Order of two Bloch levels at Γ in a rectangular lattice with plane group pm

A particle in the infinite continuum has H = −∇² + V, with

V = −0.05 C₁ − 0.05 C₂ + 0.05 C₃ − 0.05 C₄
C₁ = cos y
C₂ = sin y
C₃ = cos x
C₄ = cos x cos y

The coordinates are the phases bᵢ·r of the cell's reciprocal basis, so ∇² = ∂x² + 0.5∂y², with energies in units of ħ²b₁²/2m. Reciprocal vectors G = (h, j) have integer entries, and |G|² = h² + 0.5j².

At Bloch vector k = (0, 0), sector A is odd under (x, y) → (−x, y). Sector B is even under (−x, y). Bound their lowest levels, E_A and E_B, and Δ = E_B − E_A.

Bounds and percentage ranges are rounded outwards (lower limits down, upper ones up). Percentages, and bounds on Δ for this V, come from the printed numbers.

Term by term V ≥ −(0.05×1 + 0.05×1 + 0.05×1 + 0.05×1) = −0.2, and subdividing the cell proves V ≥ v = −0.101.

Sector A has symmetrized waves of kinetic energy 1, 1.5, 1.5, …, of which nine are needed.

function | kinetic energy t | mean square
f₁ = sin x | 1 | 1/2
f₂ = sin x sin y | 1.5 | 1/4
f₃ = sin x cos y | 1.5 | 1/4
f₄ = sin x sin 2y | 3 | 1/4
f₅ = sin x cos 2y | 3 | 1/4
f₆ = sin 2x | 4 | 1/2
f₇ = sin 2x sin y | 4.5 | 1/4
f₈ = sin 2x cos y | 4.5 | 1/4
f₉ = sin 2x sin 2y | 6 | 1/4

C₁f₁ = f₃
C₂f₁ = f₂
C₃f₁ = (1/2) f₆
C₄f₁ = (1/2) f₈
Vf₁ = −0.05 f₂ − 0.05 f₃ + 0.025 f₆ − 0.025 f₈
C₁f₂ = (1/2) f₄
C₂f₂ = (1/2) f₁ − (1/2) f₅
C₃f₂ = (1/2) f₇
C₄f₂ = (1/4) f₉
Vf₂ = −0.025 f₁ − 0.025 f₄ + 0.025 f₅ + 0.025 f₇ − 0.0125 f₉

So f₁ has energy θ = 1, and squared couplings (after normalization) w₂ = 0.05²/2 = 0.00125, w₃ = 0.05²/2 = 0.00125, w₆ = 0.025² = 0.000625 and w₈ = 0.025²/2 = 0.0003125. Orthogonal to f₁ and f₂, H ≥ t + v ≥ 1.5 − 0.101 = 1.399. So E = 0.9941 is a lower bound if the Schur complement of H − E on f₁ and f₂ is nonnegative. Each other function lowers that by at most the product of its couplings over t + v − E, which leaves 1/2 × [[a, b], [b, c]], with
a = 0.0059 − 0.00125/0.4049 − 0.000625/2.9049 − 0.0003125/3.4049 ≥ 0.0025
c = 0.25295 − 0.000625/1.9049 − 0.0003125/3.4049 − (1/12800)/4.9049 ≥ 0.25251
b = −0.025
As a > 0 and ac ≥ b², E_A ≥ 0.9941. From above, f₁ + u f₂ has energy (1 − 0.05 u + 0.75 u²)/(1 + 0.5 u²), and u = 0.1 gives E_A ≤ 0.9976.

Sector B starts at t = 0, 0.5, 0.5, …, of which eight are needed.

function | t | mean square
g₁ = 1 | 0 | 1
g₂ = cos y | 0.5 | 1/2
g₃ = sin y | 0.5 | 1/2
g₄ = cos x | 1 | 1/2
g₅ = cos x cos y | 1.5 | 1/4
g₆ = cos 2y | 2 | 1/2
g₇ = sin 2y | 2 | 1/2
g₈ = cos x cos 2y | 3 | 1/4

C₁g₁ = g₂
C₂g₁ = g₃
C₃g₁ = g₄
C₄g₁ = g₅
Vg₁ = −0.05 g₂ − 0.05 g₃ + 0.05 g₄ − 0.05 g₅
C₁g₂ = (1/2) g₁ + (1/2) g₆
C₂g₂ = (1/2) g₇
C₃g₂ = g₅
C₄g₂ = (1/2) g₄ + (1/2) g₈
Vg₂ = −0.025 g₁ − 0.025 g₄ + 0.05 g₅ − 0.025 g₆ − 0.025 g₇ − 0.025 g₈

Here θ = 0, and w₂ = 0.05²/2 = 0.00125, w₃ = 0.05²/2 = 0.00125, w₄ = 0.05²/2 = 0.00125 and w₅ = 0.05²/4 = 0.000625. Keeping g₁ and g₂, with E = −0.0072 below 0.5 − 0.101:
a = 0.0072 − 0.00125/0.4062 − 0.00125/0.9062 − 0.000625/1.4062 ≥ 0.00229
c = 0.2536 − 0.0003125/0.9062 − 0.000625/1.4062 − 0.000625/1.9062 − (1/6400)/2.9062 ≥ 0.25242
|b| = |−0.025 + 0.000625/0.9062 + 0.000625/1.4062| ≤ 0.02387
As a > 0 and ac ≥ b², E_B ≥ −0.0072. From above, g₁ + u g₂ has energy (−0.05 u + 0.25 u²)/(1 + 0.5 u²), and u = 0.1 gives E_B ≤ −0.0024.

So far −1.0048 ≤ Δ ≤ −0.9965, which already puts B lower. Now let P project on a sector's n functions of least kinetic energy, listed above or not. Ritz's upper bound ignores the rest. Schur's lower bound keeps the couplings to them, but lowers V to −0.101 among them. Aronszajn's lowers W = V + 0.101 ≥ 0 to WP(PWP)⁻¹PW, and also bounds the second level, which Temple's inequality needs.

sector | n | Ritz (upper) | Schur | Aronszajn | Temple | (upper − best lower)/splitting | time
A | 1 | 1.0000 | 0.9935 | 0.9939 | 0.9913 | 0.61% | 2 ms
A | 3 | 0.99505 | 0.99477 | 0.99477 | 0.99340 | 0.028% | 2 ms
A | 8 | 0.99478649 | 0.99478609 | 0.99478609 | 0.99478255 | 4.0×10⁻⁵% | 2 ms
B | 1 | 0.0000 | −0.0080 | −0.0074 | −0.0110 | 0.74% | 3 ms
B | 3 | −0.0049 | −0.0066 | −0.0066 | −0.0083 | 0.17% | 2 ms
B | 8 | −0.0063803 | −0.0063825 | −0.0063825 | −0.0063938 | 0.00022% | 3 ms

Hence −1.00116899 ≤ Δ ≤ −1.00116639, and B is lower. Among all the levels at this k (uncertified), E_A is band 4 and E_B is band 1.

First-order perturbation theory gives Δ = −1. Second order gives 1 − 0.0025/0.5 − 0.000625/3 − 0.0003125/3.5 ≈ 0.994702 for A, which is provably too low, by about 0.0084% of |Δ|. For B it gives 0 − 0.0025/0.5 − 0.00125/1 − 0.000625/1.5 ≈ −0.006667, which is provably too low, by 0.028% to 0.029% of |Δ|.

With λV in place of V, the two unrounded second-order sums predict Δ ≈ −1 − 0.001369 λ².

λ | predicted | certified Δ
−1 | −1.00 | [−1.01, −1.00]
0.25 | −1.00 | [−1.01, −1.00]
0.5 | −1.00 | [−1.01, −1.00]
1 | −1.00 | [−1.01, −1.00]
2 | −1.01 | [−1.01, −1.00]
4 | −1.02 | [−1.02, −1.01]